The best shape of cluster for the mass-imbalanced Hubbard model on the Tasaki square lattice at n = 1

Spin-½ electrons move on an infinite two-dimensional lattice with sites A, B and C in each cell. Each cell's bonds, with the far end's cell offset in brackets, are of two types:
  α (base): A–A(1,0), A–A(0,1), with t↑ = 1, t↓ = 0.5
  β (teeth): A–B, A–C, B–A(1,0), C–A(0,1), with t↑ = 0.7, t↓ = 0.35
Coordination numbers are 8 for A, and 2 for B and C.

  H = Σ_bonds [−t↑ T↑_ij − t↓ T↓_ij] + Σ_sites U d_i,

with T↑_ij = c†_i↑ c_j↑ + h.c., T↓_ij = c†_i↓ c_j↓ + h.c., n_i = n_i↑ + n_i↓ and d_i = n_i↑ n_i↓. Here U = 4. There is n = 1 electron per site, with any magnetization, and e is the ground-state energy per site.

Which of these clusters of six sites gives the highest lower bound on e? Sites are named by position, so B10 is site B of cell (1,0).
  (a) A01 C01 C10 A11 B11 C11
  (b) A01 C01 C10 A11 B11 A12
  (c) A00 B00 A01 C01 A11 A12
  (d) A01 C01 A10 A11 A12 A22
  (e) A01 B01 A10 A11 A12 A21
  (f) A00 A01 C01 A10 A11 C11
  (g) A01 B01 A02 A10 A11 A12
  (h) A00 B00 C00 A01 A10 A11
  (i) A00 B00 A01 B01 A10 A11

Bounds are rounded outwards (lower ones down, upper ones up). Gaps come from the printed numbers.

Averaging a ground state over the lattice's symmetries keeps its energy and gives equivalent terms equal means. The equivalent sites are B ~ C. So if a cluster operator h has the same total coefficient, for each type of term, as one cell of H − μ Σ n_i, then 3e − 3μ = ⟨h⟩, which is at least the lowest level λ of h over all sectors of particle number and Sᶻ. Each bound has its own best μ, and a cluster's means refer to a mixture of the lowest states of h with the right density. A cell has two α bonds and four β bonds, so with the sites numbered as listed, equal weights are:
cluster | bonds | shape | weight of a bond (α, β) | of a site (A, B)
(a) | α 14, β 12 34 45 46 | tree | 2, 1 | 1/2, 1/2
(b) | α 14 46, β 12 34 45 | tree | 1, 4/3 | 1/3, 2/3
(c) | α 13 35 56, β 12 34 | tree | 2/3, 2 | 1/4, 1
(d) | α 14 34 45 56, β 12 | tree | 1/2, 4 | 1/5, 2
(e) | α 14 34 45 46, β 12 24 | triangle, three dangling sites | 1/2, 2 | 1/5, 2
(f) | α 12 14 25 45, β 23 56 | 4-ring, two dangling sites | 1/2, 2 | 1/4, 1
(g) | α 13 15 36 45 56, β 12 25 | triangle, 4-ring, one dangling site | 2/5, 2 | 1/5, 2
(h) | α 14 15 46 56, β 12 13 25 34 | two triangles, 4-ring | 1/2, 1 | 1/4, 1
(i) | α 13 15 36 56, β 12 25 34 46 | two triangles, 4-ring | 1/2, 1 | 1/4, 1

Upper bounds come from trial states. Uncorrelated sites, filled at random so as to minimize just the on-site terms, have energy 0. A Hartree–Fock state in a doubled cell (local spins up to 0.48, a net spin of 0.28 per site, densities that differ by up to 0.12 on equivalent sites) gives e ≤ −0.2819. Separate strips holding 5/6 of the bonds, in matrix-product states of bond dimension 50, give e ≤ −0.2598. A gap is the distance from a lower bound to −0.2819, relative to the energy 0.2819 gained over the uncorrelated sites.

Each bound is at its best μ. N lists the particle numbers in one optimal mixture, with uncertified probabilities.
cluster | equal weights | optimized weights | gap | N | seconds
(a) | −0.8915 | −0.8806 | 212% | 6 (0.996), others (0.004) | 0.6
(b) | −0.8464 | −0.7118 | 153% | 5 (0.06), 6 (0.88), 7 (0.06) | 1
(c) | −1.0873 | −0.8788 | 212% | 5 (0.148), 6 (0.705), 7 (0.147) | 2
(d) | −1.2155 | −1.0187 | 261% | 5 (0.074), 6 (0.852), 7 (0.074) | 1
(e) | −0.7211 | −0.5691 | 102% | 5 (0.35), 6 (0.65) | 0.9
(f) | −1.0052 | −0.8671 | 208% | 5 (0.03), 6 (0.94), 7 (0.03) | 0.7
(g) | −0.7231 | −0.5901 | 109% | 5 (0.25), 6 (0.75) | 2
(h) | −0.6364 | −0.5754 | 104% | 5 (0.09), 6 (0.91) | 1
(i) | −0.5926 | −0.5788 | 105% | 5 (0.16), 6 (0.84) | 0.5

Cluster (e) is best after optimization, while with equal weights (i) is best. More bonds do not settle it: (h) has 8, against 6 in (e). Reweighting helps (c) most, by 0.2085.

The weights of (d), at μ = 2, round to
  h = −0.86 T↓_14 − 0.07 T↓_34 − 0.07 T↓_45 − 1.4 T↓_12 − 1.58 T↑_14 − 0.21 T↑_34 − 0.21 T↑_45 − 2.8 T↑_12 + 3.03 d_1 + 0.02 d_3 + 0.92 d_4 + 0.03 d_5 + 8 d_2 − 1.51 n_1 − 0.01 n_3 − 0.46 n_4 − 0.02 n_5 − 4 n_2.
With 0, 1, 2, … electrons the lowest levels are about 0.00, −5.96, −8.37, −8.97, −9.048, −9.057, −9.057, −9.057, −9.053, −8.98, −8.38, −5.96, 0.00. The proved minimum gives e ≥ [−9.0572 + 2 × 3]/3 ≥ −1.0191. A separate certificate, not shown, has less rounded coefficients, and its own minimum over all particle numbers gives −1.0187.

The weights of (h), at μ = 2.05, round to
  h = −0.7(T↓_14 + T↓_15)/2 − 0.3(T↓_46 + T↓_56)/2 − 0.7(T↓_12 + T↓_13)/2 − 0.7(T↓_25 + T↓_34)/2 − 1.54(T↑_14 + T↑_15)/2 − 0.46(T↑_46 + T↑_56)/2 − 1.77(T↑_12 + T↑_13)/2 − 1.03(T↑_25 + T↑_34)/2 + 2.12 d_1 + 1.68(d_4 + d_5)/2 + 0.2 d_6 + 8(d_2 + d_3)/2 − 1.26 n_1 − 0.87(n_4 + n_5)/2 + 0.08 n_6 − 4.1(n_2 + n_3)/2.
The levels are about 0.00, −3.37, −5.57, −7.02, −7.76, −7.876, −7.876, −7.64, −7.33, −6.66, −5.19, −3.09, −0.30. The proved minimum gives e ≥ [−7.8763 + 2.05 × 3]/3 ≥ −0.5755. A separate certificate with less rounded coefficients gives −0.5754.

For (e), at μ = 2.29, h is the sum over rows of the coefficient times the average of the operators.
operators | equal share | mean at equal shares (uncertified) | optimized coefficient, rounded
T↑_ij on α bonds, total −2:
  T↑_14 | 1/4 | 0.27 | −0.81
  T↑_34, T↑_45, T↑_46 | 3/4 | 0.45 | −1.19
T↓_ij on α bonds, total −1:
  T↓_14 | 1/4 | 0.01 | −0.51
  T↓_34, T↓_45, T↓_46 | 3/4 | 0.50 | −0.49
T↑_ij on β bonds, total −2.8:
  T↑_12 | 1/2 | 0.66 | −1.01
  T↑_24 | 1/2 | 0.40 | −1.79
T↓_ij on β bonds, total −1.4:
  T↓_12 | 1/2 | 0.70 | −0.62
  T↓_24 | 1/2 | 0.32 | −0.78
d_i on A, total 4:
  d_1 | 1/5 | 0.07 | 0.95
  d_3, d_5, d_6 | 3/5 | 0.10 | 0.17
  d_4 | 1/5 | 0.20 | 2.88
n_i on A, total −2.29:
  n_1 | 1/5 | 0.88 | −0.76
  n_3, n_5, n_6 | 3/5 | 1.04 | −0.04
  n_4 | 1/5 | 1.00 | −1.49
The terms that leave no choice add 8 d_2 − 4.58 n_2.
The levels are about 0.00, −5.73, −8.05, −8.42, −8.574, −8.577, −8.578, −8.570, −8.529, −8.49, −7.87, −6.28, −1.74. The proved minimum gives e ≥ [−8.5783 + 2.29 × 3]/3 ≥ −0.5695. A separate certificate with less rounded coefficients gives −0.5691. Equal weights let ⟨T↓_34⟩ exceed ⟨T↓_14⟩ by 0.49, and the optimum brings both to about 0.39.

The gap 0.2872 of (e) splits among the terms of H by the difference of their uncertified means:
term | coefficient per site | mean in the bound | in the best trial state | part of the gap
T↑_ij on α bonds | −2/3 | 0.362 | 0.270 | 0.061
T↓_ij on α bonds | −1/3 | 0.394 | 0.257 | 0.046
T↑_ij on β bonds | −14/15 | 0.496 | 0.210 | 0.267
T↓_ij on β bonds | −7/15 | 0.334 | 0.123 | 0.098
d_i on A | 4/3 | 0.119 | 0.112 | −0.009
d_i on B and C | 8/3 | 0.099 | 0.033 | −0.176

Two shapes can share H, each adding its own λ. Pairing (e) with (h) gives −0.5614, and pairing it with (a), (b), (c), (d), (f), (g) or (i) gains nothing at this precision.

Result: −0.5614 ≤ e ≤ −0.2819, a gap of 99%. The lower bound comes from pairing (e) with (h), by a separate certificate that is not shown.

With U set to zero, the optimized bounds become (a) −1.2859, (b) −1.2166, (c) −1.5685, (d) −1.7205, (e) −1.2650, (f) −1.5685, (g) −1.2621, (h) −1.2123 and (i) −1.2341, so now (h) is best.